Three electrons in a harmonic trap with a dimple, in one dimension

Three electrons (ħ = m = 1) move in the continuum on the whole line, in the potential v(x) = 0.125x² − 2 exp(−x²/0.25). They have the softened Coulomb repulsion w(r) = 1/√(r² + 0.25). E is the lowest doublet, and E′ the lowest quartet.

Bounds, including those on v, orbital energies and Onsager's cost, are rounded outwards (lower ones down, upper ones up). Gaps and the percentage recovered come from the printed numbers.

Cutting the line at ±7 with Neumann conditions can only lower E, and v ≥ 6.124 outside. With one, two or three electrons out there, their repulsion dropped and the rest bounded as below, the energy is at least −0.059 + 6.124 = 6.065, −0.661 + 2 × 6.124 = 11.587 or 3 × 6.124 = 18.372. So a lower bound for |x| < 7 holds on the whole line, up to 6.065.

Inside the cuts, orbitals 1 to 5 have energies of at least −0.661, 0.655, 1.064, 1.647, 2.117. Dropping w gives E ≥ −2 × 0.661 + 0.655 = −0.667.

Onsager: w is positive definite, so the three electrons with countercharges 0.6, 1.2 and 0.6 at −1.5, 0 and 1.5 have energy ≥ 0, self-terms included. In place of their repulsion, v gains 0.6w(|x + 1.5|) + 1.2w(|x|) + 0.6w(|x − 1.5|), at a cost of ½(3 + 0.6² + 1.2² + 0.6²)w(0) + 1.44w(1.5) + 0.36w(3) ≤ 6.190. The new levels inside the cuts give E ≥ 2 × 1.964 + 2.347 − 6.190 = 0.085, recovering 30% of w's effect (about 2.49).

A preliminary trial state gives E ≤ 1.84. Bazley's inequality w ≥ P[P(w + c)⁻¹P]⁻¹P − c holds for any projection P and shift c > 0. If P keeps the orbital products with energy under the cutoff 1.84 + 3c, all others stay at or above 1.84, and a finite matrix gives the bound. Projected singly, the pairs in the orbitals (1,1,2), even or odd under exchange, would trade means for harmonic means:
pair | number | ⟨w⟩ | 1/⟨1/(w + 0.2)⟩ − 0.2
(1,1) even | 1 | 1.350 | 1.182
(1,2) odd | 1.5 | 0.811 − 0.147 ≈ 0.664 | 0.581
(1,2) even | 0.5 | 0.811 + 0.147 ≈ 0.958 | 0.763
First order is about −0.667 + 1.350 + 1.5 × 0.664 + 0.5 × 0.958 ≈ 2.158. The cutoff 2.44 keeps 18 doublets and gives 1.754. The best trial state's main configurations in the first eight orbitals have these uncertified weights.
orbitals | energy | in that matrix's lowest state | in the best trial state
(1,1,2) | −2 × 0.661 + 0.655 = −0.667 | 0.7755 | 0.7451
(1,1,4) | −2 × 0.661 + 1.647 = 0.325 | 0.1497 | 0.1574
(1,2,3) | −0.661 + 0.655 + 1.064 = 1.058 | 0.0719 | 0.0872
(1,3,4) | −0.661 + 1.064 + 1.647 = 2.050 | 0.0023 | 0.0041
(2,2,4) | 2 × 0.655 + 1.647 = 2.957 | left out | 0.0021
(1,2,5) | −0.661 + 0.655 + 2.117 = 2.111 | 0.0005 | 0.0006
(2,3,3) | 0.655 + 2 × 1.064 = 2.783 | left out | 0.0006
all others | – | 0.0001 | 0.0029

Rayleigh–Ritz with walls at ±7 gives upper bounds, and gaps are relative to w's effect, 2.49.
c | cutoff | Neumann states | lower | upper | gap | time
0.2 | 2.44 | 18 | 1.754 | 1.848 | 3.8% | 30 ms
0.7 | 3.94 | 47 | 1.797 | 1.836 | 1.6% | 30 ms
1.5 | 6.34 | 149 | 1.816 | 1.828 | 0.48% | 50 ms
3 | 10.84 | 623 | 1.8229 | 1.8257 | 0.11% | 0.18 s
So 1.8229 ≤ E ≤ 1.8257. The trial state has ⟨Σw⟩ ≈ 2.15 and largest natural occupations 1.959, 0.996, 0.034, 0.010.

The same method encloses the other state.
state | bound without w (inside the cuts) | main orbitals and weight | lower | upper | minus E
lowest quartet | 1.058 | (1,2,3), 87% | 2.520758 | 2.520816 | [0.695058, 0.697916]

Other repulsions give:
w | E | E′ − E
0.1/√(r² + 0.25) | [−0.38607, −0.38593] | [1.60450, 1.60468]
0.25/√(r² + 0.25) | [0.02026, 0.02085] | [1.43068, 1.43144]
0.5/√(r² + 0.25) | [0.6636, 0.6653] | [1.15955, 1.16169]
1.5/√(r² + 0.25) | [2.8012, 2.8064] | [0.35035, 0.35626]